Four spins coupled to two boson modes

X and Z are Pauli matrices, a string is a product of them, and a₁ and a₂ annihilate bosons. Enclose the lowest eigenvalue E₀ of
  (a) H = Z₁Z₄ − Z₃Z₄ − 4X₁ − 4X₂ − 2X₃ − X₄ + 2a₁†a₁ + (a₁ + a₁†)(Z₁ + Z₃ + 2Z₄) + 4a₂†a₂ + (a₂ + a₂†)(2Z₂ − Z₃)
  (b) H = −Z₁Z₄ − Z₃Z₄ − X₁ − 4X₂ − 3X₃ − 3X₄ + 2a₁†a₁ + (a₁ + a₁†)(Z₁ + 2Z₃ + Z₄) + a₂†a₂ + (a₂ + a₂†)(Z₂ − Z₃)
  (c) H = −Z₁Z₄ − Z₃Z₄ − X₁ − 3X₂ − 3X₃ − 2X₄ + a₁†a₁ + (a₁ + a₁†)(2Z₁ + 2Z₃ + Z₄) + 4a₂†a₂ + (a₂ + a₂†)(2Z₂ + Z₃)
  (d) H = −Z₁Z₄ − Z₃Z₄ − 3X₁ − X₂ − 2X₃ − 2X₄ + a₁†a₁ + (a₁ + a₁†)(2Z₁ + 2Z₃ + Z₄) + 2a₂†a₂ + (a₂ + a₂†)(−Z₂ + Z₃)

Bounds are rounded outwards (lower ones down, upper ones up). Percentages come from the rounded numbers as printed.

(a) A mode of frequency ω that couples to a spin operator Q has ωa†a + (a + a†)Q = ω(a + Q/ω)†(a + Q/ω) − Q²/ω. The first term is nonnegative, and is dropped. Here Q²/ω is
  (Z₁ + Z₃ + 2Z₄)²/2 = 3 + Z₁Z₃ + 2Z₁Z₄ + 2Z₃Z₄, for a₁
  (2Z₂ − Z₃)²/4 = 5/4 − Z₂Z₃, for a₂
so H ≥ −17/4 + K, with K = −Z₁Z₄ − 3Z₃Z₄ − 4X₁ − 4X₂ − 2X₃ − X₄ − Z₁Z₃ + Z₂Z₃. On any set of mutually anticommuting strings P, Σ⟨P⟩² ≤ 1, because the operator Σ⟨P⟩P has the mean Σ⟨P⟩² and squares to that same number. These inequalities can be added with weights. The weighted sets
  3 × {X₁, Z₁Z₃}
  6 × {X₂, Z₂Z₃}
  3 × {Z₁Z₄, X₁}
  4 × {Z₃Z₄, X₃}
  2 × {Z₃Z₄, X₄}
add up to 3⟨Z₁Z₄⟩² + 6⟨Z₃Z₄⟩² + 6⟨X₁⟩² + 6⟨X₂⟩² + 4⟨X₃⟩² + 2⟨X₄⟩² + 3⟨Z₁Z₃⟩² + 6⟨Z₂Z₃⟩² ≤ 18. By Cauchy–Schwarz, with each squared coupling divided by its coefficient in that sum,
  ⟨K⟩² ≤ 18·(1/3 + 9/6 + 16/6 + 16/6 + 4/4 + 1/2 + 1/3 + 1/6) = 165,
so E₀ ≥ −17/4 − √165 ≥ −17.0953.

For an upper bound, give the spins (⟨Z⟩, ⟨X⟩) = (−0.6, 0.8), (0.28, 0.96), (−0.96, 0.28), (−1, 0), so that ⟨Q⟩ is −3.56 for a₁ and 1.52 for a₂. A coherent state with a = −⟨Q⟩/ω adds −⟨Q⟩²/ω, and ⟨H⟩ = (−0.6)·(−1) − (−0.96)·(−1) − 4·0.8 − 4·0.96 − 2·0.28 − 0.5·12.6736 − 0.25·2.3104 = −14.8744.

Hence −17.0953 ≤ E₀ ≤ −14.8744, a gap of 15% of the trial energy's depth below the mean over all spin states with no bosons (at 0).

(b) Here Q²/ω is
  (Z₁ + 2Z₃ + Z₄)²/2 = 3 + 2Z₁Z₃ + Z₁Z₄ + 2Z₃Z₄, for a₁
  (Z₂ − Z₃)²/1 = 2 − 2Z₂Z₃, for a₂
so H ≥ −5 + K, with K = −2Z₁Z₄ − 3Z₃Z₄ − X₁ − 4X₂ − 3X₃ − 3X₄ − 2Z₁Z₃ + 2Z₂Z₃. The weighted sets
  1 × {X₁, Z₁Z₃}
  1 × {X₃, Z₁Z₃}
  3 × {X₂, Z₂Z₃}
  2 × {Z₁Z₄, X₄}
  2 × {Z₃Z₄, X₃}
  1 × {Z₃Z₄, X₄}
add up to 2⟨Z₁Z₄⟩² + 3⟨Z₃Z₄⟩² + ⟨X₁⟩² + 3⟨X₂⟩² + 3⟨X₃⟩² + 3⟨X₄⟩² + 2⟨Z₁Z₃⟩² + 3⟨Z₂Z₃⟩² ≤ 10. By Cauchy–Schwarz,
  ⟨K⟩² ≤ 10·(4/2 + 9/3 + 1 + 16/3 + 9/3 + 9/3 + 4/2 + 4/3) = 620/3,
so E₀ ≥ −19.3760.

For an upper bound, give the spins (⟨Z⟩, ⟨X⟩) = (0.96, 0.28), (−0.6, 0.8), (0.96, 0.28), (0.8, 0.6), so that ⟨Q⟩ is 3.68 for a₁ and −1.56 for a₂. Then ⟨H⟩ = −0.96·0.8 − 0.96·0.8 − 0.28 − 4·0.8 − 3·0.28 − 3·0.6 − 0.5·13.5424 − 2.4336 = −16.8608.

Hence −19.3760 ≤ E₀ ≤ −16.8608, a gap of 15% of the trial energy's depth below the mean over all spin states with no bosons (at 0).

(c) Here Q²/ω is
  (2Z₁ + 2Z₃ + Z₄)²/1 = 9 + 8Z₁Z₃ + 4Z₁Z₄ + 4Z₃Z₄, for a₁
  (2Z₂ + Z₃)²/4 = 5/4 + Z₂Z₃, for a₂
so H ≥ −41/4 + K, with K = −5Z₁Z₄ − 5Z₃Z₄ − X₁ − 3X₂ − 3X₃ − 2X₄ − 8Z₁Z₃ − Z₂Z₃. The weighted sets
  3 × {X₁, Z₁Z₃}
  5 × {X₃, Z₁Z₃}
  3 × {X₂, Z₂Z₃}
  5 × {Z₁Z₄, X₄}
  4 × {Z₃Z₄, X₃}
  1 × {Z₃Z₄, X₄}
add up to 5⟨Z₁Z₄⟩² + 5⟨Z₃Z₄⟩² + 3⟨X₁⟩² + 3⟨X₂⟩² + 9⟨X₃⟩² + 6⟨X₄⟩² + 8⟨Z₁Z₃⟩² + 3⟨Z₂Z₃⟩² ≤ 21. By Cauchy–Schwarz,
  ⟨K⟩² ≤ 21·(25/5 + 25/5 + 1/3 + 9/3 + 9/9 + 4/6 + 64/8 + 1/3) = 490,
so E₀ ≥ −41/4 − 7√10 ≥ −32.3860.

For an upper bound, give the spins (⟨Z⟩, ⟨X⟩) = (1, 0), (0.6, 0.8), (1, 0), (0.96, 0.28), so that ⟨Q⟩ is 4.96 for a₁ and 2.2 for a₂. Then ⟨H⟩ = −0.96 − 0.96 − 3·0.8 − 2·0.28 − 24.6016 − 0.25·4.84 = −30.6916.

Hence −32.3860 ≤ E₀ ≤ −30.6916, a gap of 5.5% of the trial energy's depth below the mean over all spin states with no bosons (at 0).

(d) Here Q²/ω is
  (2Z₁ + 2Z₃ + Z₄)²/1 = 9 + 8Z₁Z₃ + 4Z₁Z₄ + 4Z₃Z₄, for a₁
  (−Z₂ + Z₃)²/2 = 1 − Z₂Z₃, for a₂
so H ≥ −10 + K, with K = −5Z₁Z₄ − 5Z₃Z₄ − 3X₁ − X₂ − 2X₃ − 2X₄ − 8Z₁Z₃ + Z₂Z₃. The weighted sets
  6 × {X₁, Z₁Z₃}
  1 × {X₂, Z₂Z₃}
  4 × {Z₁Z₄, X₄}
  4 × {Z₃Z₄, X₃}
add up to 4⟨Z₁Z₄⟩² + 4⟨Z₃Z₄⟩² + 6⟨X₁⟩² + ⟨X₂⟩² + 4⟨X₃⟩² + 4⟨X₄⟩² + 6⟨Z₁Z₃⟩² + ⟨Z₂Z₃⟩² ≤ 15. By Cauchy–Schwarz,
  ⟨K⟩² ≤ 15·(25/4 + 25/4 + 9/6 + 1 + 4/4 + 4/4 + 64/6 + 1) = 430,
so E₀ ≥ −10 − √430 ≥ −30.7365.

For an upper bound, give the spins (⟨Z⟩, ⟨X⟩) = (−0.96, 0.28), (0.8, 0.6), (−1, 0), (−0.96, 0.28), so that ⟨Q⟩ is −4.88 for a₁ and −1.8 for a₂. Then ⟨H⟩ = −(−0.96)·(−0.96) − (−1)·(−0.96) − 3·0.28 − 0.6 − 2·0.28 − 23.8144 − 0.5·3.24 = −29.316.

Hence −30.7365 ≤ E₀ ≤ −29.316, a gap of 4.8% of the trial energy's depth below the mean over all spin states with no bosons (at 0).